Free energy of a mixed-spin Heisenberg cluster of seven sites

Quantum spins a, b, c, d, e, f of size 1/2 and g of size 3/2 have H = ΣJ S·S′ = 2 (a·b + a·f + b·c + b·e + c·d + c·f + d·e + e·f) + a·g + d·g. With ħ and Boltzmann's constant 1, bound F = −T ln Z at T = 2.

Bounds are rounded outwards (lower ones down, upper ones up), and the gaps between them come from the printed numbers.

There are 2⁶ × 4 = 256 states. With X = S(S + 1) = 3/4 and 15/4, the means mₙ of Hⁿ over them are m₁ = 0, m₂ = ΣJ²XX′/3 = (8×4×(3/4)² + 2×(3/4)×(15/4))/3 = 63/8 and, with no triangles, m₃ = −ΣJ³XX′/6 = −(8×8×(3/4)² + 2×(3/4)×(15/4))/6 = −111/16. Exact integer traces give the next ones as 5553/32, −25215/64, 738501/128, −5437971/256.

Adding angular momenta, 2 b·(a + c + e) ≥ −5/2, 2 f·(a + c + e) ≥ −5/2, g·(a + d) ≥ −5/2 and 2 d·(c + e) ≥ −2, so H ≥ −19/2. Parallel spins give the ceiling 11/2.

Z/256 is the mean over the spectrum of φ(x) = exp(−(1/2)x), whose derivatives alternate in sign. A Gauss, Radau or Lobatto rule replaces the spectrum by a few weighted nodes with the same first K moments. It fixes none, one or both of those two ends as nodes, and the others are the roots of an orthogonal polynomial. By Hermite's remainder it overestimates Z if it has a node at −19/2, and otherwise underestimates it.
K = 2: Radau gives (63/785) φ(−19/2) + (722/785) φ(63/76) ≈ 9.276 + 0.608, so F ≥ −15.673.
   Radau gives (242/305) φ(−63/44) + (63/305) φ(11/2) ≈ 1.6234 + 0.0132, so F ≤ −12.075.
K = 3: Lobatto gives 0.03600 φ(−19/2) + 0.8194 φ(−393/710) + 0.1446 φ(11/2) ≈ 4.161 + 1.081 + 0.009, so F ≥ −14.408.
   Gauss, from the roots of 168x² + 148x − 1323, gives 0.4225 φ(−3.281) + 0.5775 φ(2.400) ≈ 2.179 + 0.174, so F ≤ −12.801.
K = 4: Radau, from the roots of 12433x² − 10409x − 80202, gives 0.0155229 φ(−19/2) + 0.543643 φ(−2.1555) + 0.440834 φ(2.9927) ≈ 1.794 + 1.597 + 0.099, so F ≥ −13.591.
   Radau, from the roots of 9146x² + 32792x − 36609, gives 0.23856 φ(−4.4790) + 0.67720 φ(0.89366) + 0.084240 φ(11/2) ≈ 2.240 + 0.433 + 0.005, so F ≤ −13.060.
K = 5: Lobatto, from the roots of 954587x² + 1952259x − 4634805, gives 0.0075195 φ(−19/2) + 0.33067 φ(−3.4518) + 0.59294 φ(1.4066) + 0.068872 φ(11/2) ≈ 0.869 + 1.858 + 0.293 + 0.004, so F ≥ −13.304.
   Gauss, from the roots of x³ + 1.7692x² − 20.477x − 6.9948, gives 0.14124 φ(−5.3514) + 0.6135 φ(−0.3338) + 0.2453 φ(3.916) ≈ 2.051 + 0.725 + 0.035, so F ≤ −13.157.
K = 6: Radau, from the roots of x³ − 0.38824x² − 18.671x + 6.9221, gives 0.0043393 φ(−19/2) + 0.21954 φ(−4.313) + 0.5992 φ(0.3706) + 0.17688 φ(4.331) ≈ 0.502 + 1.897 + 0.498 + 0.020, so F ≥ −13.232.
   Radau, from the roots of x³ + 5.806x² − 6.002x − 23.15, gives 0.076090 φ(−6.171) + 0.43196 φ(−1.763) + 0.43726 φ(2.128) + 0.054690 φ(11/2) ≈ 1.665 + 1.043 + 0.151 + 0.003, so F ≤ −13.193.

Twenty traces took 0.01 s. Gaps are relative to −T ln 256 − F, which is 2.11 at the last row's midpoint, and K = 11 is skipped.
K | F ≥ | F ≤ | gap
6 | −13.232 | −13.193 | 1.8%
7 | −13.2067 | −13.1998 | 0.33%
8 | −13.2029 | −13.2015 | 0.066%
9 | −13.20192 | −13.20174 | 0.0085%
10 | −13.201810 | −13.201785 | 0.0012%
12 | −13.20179065 | −13.20179028 | 1.8×10⁻⁵%
For the lower bound at K = 6, the bond-by-bond floor −29/2 gives −13.311, and the floor −7.21 from a certified diagonalization gives −13.209.

The susceptibility has χT = tr M²e^(−H/T)/Z, with M = ΣSᶻ. The same rules bound that trace, on the spectrum weighted by M², and it is divided by the opposite bound on Z. The mean of M² over all states is ΣX/3 = 11/4, that of M²H is (2/9)ΣJXX′ = 13/4, and higher powers of H give 811/32, 3613/64, 69549/128, 320717/256. With K = 12:
T | F ≥ | F ≤ | χT ≥ | χT ≤
8 | −44.871 | −44.870 | 2.372 | 2.373
4 | −23.224 | −23.223 | 2.053 | 2.054
2 | −13.202 | −13.201 | 1.583 | 1.584
1 | −9.332 | −9.331 | 1.147 | 1.149
1/2 | −8.13 | −8.09 | 0.92 | 1.15